Magnetization curves of an Ising model on the triangular lattice, with J₁, J₂, J₃, J₄ and J₆

The infinite triangular lattice consists of the integer points (x, y), with metric R² = x² + xy + y². Each site has a spin σ = ±1, and H = Σ J σᵢσⱼ, counting each pair once, with couplings labelled by symmetry class.

class | R² | example | pairs per site
1 | 1 | (0,0) to (1,0) | 3
2 | 3 | (0,0) to (1,1) | 3
3 | 4 | (0,0) to (2,0) | 3
4 | 7 | (0,0) to (2,1) | 6
6 | 12 | (0,0) to (2,2) | 3

Bound the least energy per site E₀ at each magnetization M from 0 to 1, for (J₁, J₂, J₃, J₄, J₆) = (8, 6, −2, 3, 1), (8, 1, 2, −1, −1), (12, −4, 6, −11, 1) and (10, 9, 3, −9, 7).

With spatial averages M = ⟨σ⟩ and C = ⟨σᵢσⱼ⟩, the energy per site is E = 3J₁C₁ + 3J₂C₂ + 3J₃C₃ + 6J₄C₄ + 3J₆C₆. An inequality that holds in every state of a small cluster can be averaged over all the cluster's symmetry images. That makes it a linear constraint on these moments in any configuration, periodic or not. Below, a, b, c, … are the values on a cluster's sites, in order, and brackets give the classes of their pairs. Coexisting domains of two structures attain the chord between their points (M, E). Kanamori's method proves a chord to be E₀ by writing E minus the chord as a sum of nonnegative terms.

For (8, 6, −2, 3, 1), E = 24C₁ + 18C₂ − 6C₃ + 18C₄ + 3C₆. A search of periodic cells suggests these structures, with moments (M, C₁, C₂, C₃, C₄, C₆):
I: σ = −1 only where y ≡ 0 mod 2 (2-site cell); (0, −1/3, −1/3, 1, −1/3, 1); E = −23
II: σ = −1 only at (0,0), with periods (2,0), (0,2) (4-site 2×2 cell); (1/2, 0, 0, 1, 0, 1); E = −3
III: σ = +1 everywhere; (1, 1, 1, 1, 1, 1); E = 57

On the triangle a (−2,0), b (0,0), c (0,2) [ab, bc in class 3; ac in 6], ⟨(a−b+c)²⟩ = 3 − 4C₃ + 2C₆ ≥ 1, as the sum is odd, so L₁ = 1 − 2C₃ + C₆ ≥ 0.
On the 4-site cluster a (1,0), b (2,0), c (−1,1), d (0,3) [ab in 1; ac in 2; ad, bc, bd, cd in 4], ⟨(a+b+c+d−1)²⟩ = 5 − 8M + 2C₁ + 2C₂ + 8C₄ ≥ 1, so L₂ = 2 − 4M + C₁ + C₂ + 4C₄ ≥ 0.
On a (2,−1), b (−1,0), c (0,0), d (1,1) [bc in 1; ac, ad, cd in 2; ab, bd in 4], ⟨(a+b+c+d−1)²⟩ = 5 − 8M + 2C₁ + 6C₂ + 4C₄ ≥ 1, so L₃ = 2 − 4M + C₁ + 3C₂ + 2C₄ ≥ 0.
On the rhombus a (0,0), b (1,0), c (0,1), d (1,1) [ab, ac, bc, bd, cd in 1; ad in 2], ⟨(a+b+c+d−1)²⟩ = 5 − 8M + 10C₁ + 2C₂ ≥ 1, so L₄ = 2 − 4M + 5C₁ + C₂ ≥ 0.
Chord I–II is exact, as E − (40M − 23) = 3L₁ + (5/2)L₂ + 4L₃ + (7/2)L₄ ≥ 0.
On (0,0), (2,1) [in class 4], L₅ = ⟨(1−a)(1−b)⟩ = 1 − 2M + C₄ ≥ 0.
On (0,0), (1,1) [in class 2], L₆ = ⟨(1−a)(1−b)⟩ = 1 − 2M + C₂ ≥ 0.
On (0,0), (1,0) [in class 1], L₇ = ⟨(1−a)(1−b)⟩ = 1 − 2M + C₁ ≥ 0.
Chord II–III is exact, as E − (120M − 63) = 3L₁ + 18L₅ + 18L₆ + 24L₇ ≥ 0.

So in a field, with energy E − hM, M = 0 for 0 < h < 40, M = 1/2 for 40 < h < 120 and M = 1 for h > 120. A linear program at fixed M also bounds E₀, starting from the range that the one-site moment leaves each term alone (Fréchet's inequalities). The table gives its bound at the M of I and II as larger clusters are admitted, and the worst gap there, relative to the 23 by which I beats a random arrangement with the same M, which has E = 0.

M | 0 | 1/2 | gap
each term alone (Fréchet) | −69 | −6 | 200%
plus L on ≤ 3 sites | −63 | −3 | 174%
plus L on ≤ 4 sites | −23 | −3 | 0

For (8, 1, 2, −1, −1), E = 24C₁ + 3C₂ + 6C₃ − 6C₄ − 3C₆. The candidates are:
IV: σ = −1 only where x − y ≡ 0, 1 mod 4 (4-site cell); (0, −1/3, 1/3, −1/3, 1/3, −1/3); E = −10
V: σ = −1 only where x − y ≡ 0 mod 3 (3-site √3×√3 cell); (1/3, −1/3, 1, −1/3, −1/3, 1); E = −8
VI: σ = −1 only where x − y ≡ 0 mod 5 (5-site cell); (3/5, 1/5, 7/15, 1/5, 7/15, 7/15); E = 16/5
VII: σ = −1 only where 2x − y ≡ 0 mod 7 (7-site √7×√7 cell); (5/7, 3/7, 3/7, 3/7, 5/7, 3/7); E = 60/7
III: M = 1, E = 24

On (0,0), (2,0), (0,2) [all pairs in class 3], (a+b+c)² ≥ 1 gives L₈ = 1 + 3C₃ ≥ 0.
On a (0,0), b (1,0), c (0,1), d (1,1), e (2,2) [ab, ac, bc, bd, cd in 1; ad, de in 2; be, ce in 4; ae in 6], ⟨(a+b+c+d−e)²⟩ = 5 + 10C₁ − 4C₄ − 2C₆ ≥ 1, so L₉ = 2 + 5C₁ − 2C₄ − C₆ ≥ 0.
On a (0,0), b (1,0), c (2,0), d (0,1), e (1,1), f (0,2) [ab, ad, bc, bd, be, ce, de, df, ef in 1; ae, bf, cd in 2; ac, af, cf in 3], ⟨(a+b+c+d+e+f−1)²⟩ = 7 − 12M + 18C₁ + 6C₂ + 6C₃ ≥ 1, so L₁₀ = 1 − 2M + 3C₁ + C₂ + C₃ ≥ 0.
Chord IV–V is exact, as E − (6M − 10) = L₈ + 3L₉ + 3L₁₀ ≥ 0.
On (0,0), (2,0) [in class 3], L₁₁ = ⟨(1−a)(1−b)⟩ = 1 − 2M + C₃ ≥ 0.
On a (0,0), b (1,0), c (0,1), d (2,2) [ab, ac, bc in 1; bd, cd in 4; ad in 6], ⟨(a+b+c−d−1)²⟩ = 5 − 4M + 6C₁ − 4C₄ − 2C₆ ≥ 1, so L₁₂ = 2 − 2M + 3C₁ − 2C₄ − C₆ ≥ 0.
On the sites of L₁₀, ⟨(a+b+c+d+e+f−3)²⟩ = 15 − 36M + 18C₁ + 6C₂ + 6C₃ ≥ 1, so L₁₃ = 7 − 18M + 9C₁ + 3C₂ + 3C₃ ≥ 0.
Chord V–VI is exact, as E − (42M − 22) = 6L₇ + 3L₁₁ + 3L₁₂ + L₁₃ ≥ 0.
On the centred hexagon a (1,0), b (2,0), c (0,1), d (1,1), e (2,1), f (0,2), g (1,2), add these lines, whose means follow the arrows:
  −4(a + b + c + d + e + f + g) → −28M
  ab + ac + ad + bd + be + cd + cf + de + df + dg + eg + fg → 12C₁
  ae + af + bc + bg + cg + ef → 6C₂
  ag + bf + ce → 3C₃
Over 2⁷ states the least sum is −11, so L₁₄ = 11 − 28M + 12C₁ + 6C₂ + 3C₃ ≥ 0.
Chord VI–VII is exact, as E − (47M − 25) = 9L₇ + (9/2)L₁₁ + 3L₁₂ + (1/2)L₁₄ ≥ 0.
Chord VII–III is exact, as E − (54M − 30) = 3L₆ + 15L₇ + 6L₁₁ + 3L₁₂ ≥ 0.
So M = 0 for 0 < h < 6, M = 1/3 for 6 < h < 42, M = 3/5 for 42 < h < 47, M = 5/7 for 47 < h < 54 and M = 1 for h > 54.

For (12, −4, 6, −11, 1), E = 36C₁ − 12C₂ + 18C₃ − 66C₄ + 3C₆. The candidates are:
IV: M = 0, E = −45
VIII: σ = −1 only at (2,−1), (−1,0), (0,0), (4,0), (1,1), (1,2), (0,4), with periods (3,3), (−3,6) (27-site 3√3×3√3 cell); (13/27, 1/9, 7/27, −1/27, 5/9, 7/27); E = −107/3
III: M = 1, E = −21

On (0,0), (2,1), (1,2) [bc in 1; ab, ac in 4], (b+c−a)² ≥ 1 gives L₁₅ = 1 + C₁ − 2C₄ ≥ 0.
On a (−1,−1), b (0,0), c (1,0), d (0,1) [bc, bd, cd in 1; ab in 2; ac, ad in 4], ⟨(b+c+d−a−1)²⟩ = 5 − 4M + 6C₁ − 2C₂ − 4C₄ ≥ 1, so L₁₆ = 2 − 2M + 3C₁ − C₂ − 2C₄ ≥ 0.
On a (0,0), b (1,0), c (2,0), d (−1,2), e (1,2) [ab, bc in 1; ad, ce in 2; ac, bd, be, de in 3; ae, cd in 4], ⟨(b+d+e−a−c)²⟩ = 5 − 4C₁ − 4C₂ + 8C₃ − 4C₄ ≥ 1, so L₁₇ = 1 − C₁ − C₂ + 2C₃ − C₄ ≥ 0.
On a (2,−1), b (1,0), c (2,0), d (−1,1), e (3,1), f (0,2), g (1,2), k (0,3), add:
  2(d + e) − 2(a + b + c + f + g + k) → −8M
  2(ab + ac + bc + fg + fk + gk) → 12C₁
  −(bd + ce + df + eg) → −4C₂
  bg + cf → 2C₃
  −2(ad + ae + be + cd + dg + dk + ef + ek) → −16C₄
  2ak → 2C₆
Over 2⁸ states the least sum is −12, so L₁₈ = 6 − 4M + 6C₁ − 2C₂ + C₃ − 8C₄ + C₆ ≥ 0.
On a (2,−2), b (0,0), c (1,0), d (2,0), e (0,1), f (1,1), g (−2,2), k (0,2), l (2,2), add:
  −(b + c + d + e + f + k) → −6M
  ce + cf + ef → 3C₁
  −(bf + ck + de) → −3C₂
  ab + ad + bd + bg + bk + dk + dl + gk + kl → 9C₃
  −(ae + af + cg + cl + el + fg) → −6C₄
Over 2⁹ states the least sum is −7, so L₁₉ = 7 − 6M + 3C₁ − 3C₂ + 9C₃ − 6C₄ ≥ 0.
Chord IV–VIII is exact, as E − ((252/13)M − 45) = (210/13)L₁₅ + (3/13)L₁₆ + (30/13)L₁₇ + 3L₁₈ + (15/13)L₁₉ ≥ 0.
Chord VIII–III is exact, as E − ((198/7)M − 345/7) = (45/7)L₁₁ + (120/7)L₁₅ + (12/7)L₁₆ + (30/7)L₁₇ + 3L₁₈ ≥ 0.
So M = 0 for 0 < h < 252/13, M = 13/27 for 252/13 < h < 198/7 and M = 1 for h > 198/7. At M = 0 the linear program's bound, with Fréchet's inequalities always kept, drops from −45 to −647/11 without L₁₅, −145/3 without L₁₇ and −47 without L₁₈. No other single L matters there.

For (10, 9, 3, −9, 7), E = 30C₁ + 27C₂ + 9C₃ − 54C₄ + 21C₆. The candidates are:
IX: σ = +1 only where 2x − y ≡ 0, 1, 4 mod 7 (7-site √7×√7 cell); (−1/7, −1/7, −1/7, −1/7, 3/7, −1/7); E = −249/7
X: σ = −1 only where 2x − y ≡ 0, 1, 4 mod 7 (7-site √7×√7 cell); (1/7, −1/7, −1/7, −1/7, 3/7, −1/7); E = −249/7
XI: σ = −1 only where 2x − y ≡ 0, 1 mod 7 (7-site √7×√7 cell); (3/7, 1/21, 1/21, 1/21, 11/21, 1/21); E = −169/7
VII: M = 5/7, E = −9/7
III: M = 1, E = 33

On (1,0), (3,1), (0,2) [ac in 2; ab, bc in 4], (a−b+c)² ≥ 1 gives L₂₀ = 1 + C₂ − 2C₄ ≥ 0.
On a (3,−2), b (−1,0), c (0,0), d (1,1), e (1,2) [bc, de in 1; cd in 2; ac, ad, bd, ce in 4; ab, ae, be in 6], ⟨(a+b−c−d+e)²⟩ = 5 − 4C₁ + 2C₂ − 8C₄ + 6C₆ ≥ 1, so L₂₁ = 2 − 2C₁ + C₂ − 4C₄ + 3C₆ ≥ 0.
On a (0,0), b (2,0), c (1,1), d (0,2), e (2,2) [bc, cd in 1; ac, ce in 2; ab, ad, bd, be, de in 3; ae in 6], ⟨(a+b+c+d+e)²⟩ = 5 + 4C₁ + 4C₂ + 10C₃ + 2C₆ ≥ 1, so L₂₂ = 2 + 2C₁ + 2C₂ + 5C₃ + C₆ ≥ 0.
On the sites of L₁₄, add:
  ab + ac + ad + bd + be + cd + cf + de + df + dg + eg + fg → 12C₁
  ae + af + bc + bg + cg + ef → 6C₂
  ag + bf + ce → 3C₃
Over 2⁷ states the least sum is −3, so L₂₃ = 1 + 4C₁ + 2C₂ + C₃ ≥ 0.
Chord IX–X is not proved: E + 891/25 = (252/25)L₁₅ + 3L₂₀ + (174/25)L₂₁ + (3/25)L₂₂ + (42/5)L₂₃ ≥ 0 falls 12/175 short.
On the rhombus a (0,0), b (2,0), c (0,2), d (2,2) [ab, ac, bc, bd, cd in 3; ad in 6], ⟨(a+b+c+d−1)²⟩ = 5 − 8M + 10C₃ + 2C₆ ≥ 1, so L₂₄ = 2 − 4M + 5C₃ + C₆ ≥ 0.
On the sites of L₁₄, add:
  −2(a + b + c + d + e + f + g) → −14M
  ab + ac + ad + bd + be + cd + cf + de + df + dg + eg + fg → 12C₁
  ae + af + bc + bg + cg + ef → 6C₂
  ag + bf + ce → 3C₃
Over 2⁷ states the least sum is −5, so L₂₅ = 5 − 14M + 12C₁ + 6C₂ + 3C₃ ≥ 0.
Chord X–XI is not proved: E − (40M − 1199/29) = 10L₁₅ + (89/29)L₂₀ + (202/29)L₂₁ + (3/29)L₂₄ + (82/29)L₂₅ ≥ 0 falls 12/203 short, at moments (12/29, 5/87, 5/87, −7/87, 46/87, 5/87) for which no structure was found.
On a (1,−1), b (2,−1), c (0,0), d (1,0), e (2,0), f (0,1), g (1,1), k (2,1), l (0,2), m (1,2), add:
  −4(a + b + c + k + l + m) − 8(d + e + f + g) → −56M
  2(ab + ac + de + df + dg + eg + fg + km + lm) + be + cf + ek + fl → 22C₁
  2(bc + bg + cg + dk + dl + ef + kl) + ae + af + em + fm → 18C₂
  2(ag + dm) + bf + ce + el + fk → 8C₃
  −2(ak + al + bl + bm + ck + cm) → −12C₄
Over 2¹⁰ states the least sum is −28, so L₂₆ = 14 − 28M + 11C₁ + 9C₂ + 4C₃ − 6C₄ ≥ 0.
Chord XI–VII is exact, as E − (80M − 409/7) = (17/7)L₁₄ + (71/7)L₁₅ + (11/7)L₂₀ + 7L₂₁ + (3/7)L₂₆ ≥ 0.
Chord VII–III is exact, as E − (120M − 87) = 33L₆ + 5L₇ + 9L₁₁ + 13L₁₆ + 7L₂₁ ≥ 0.
So M = 5/7 for 80 < h < 120 and M = 1 for h > 120. This leaves out the structures next to an unproved chord. At M = 1/7 the linear program's bound drops from −249/7 to −7233/203 without L₁₀, −4461/119 without L₁₅, −1341/35 without L₂₀ and −333/7 without L₂₁. No other single L matters there.

The searches whose results were kept took 0.7 s, with candidate clusters and inequalities already listed.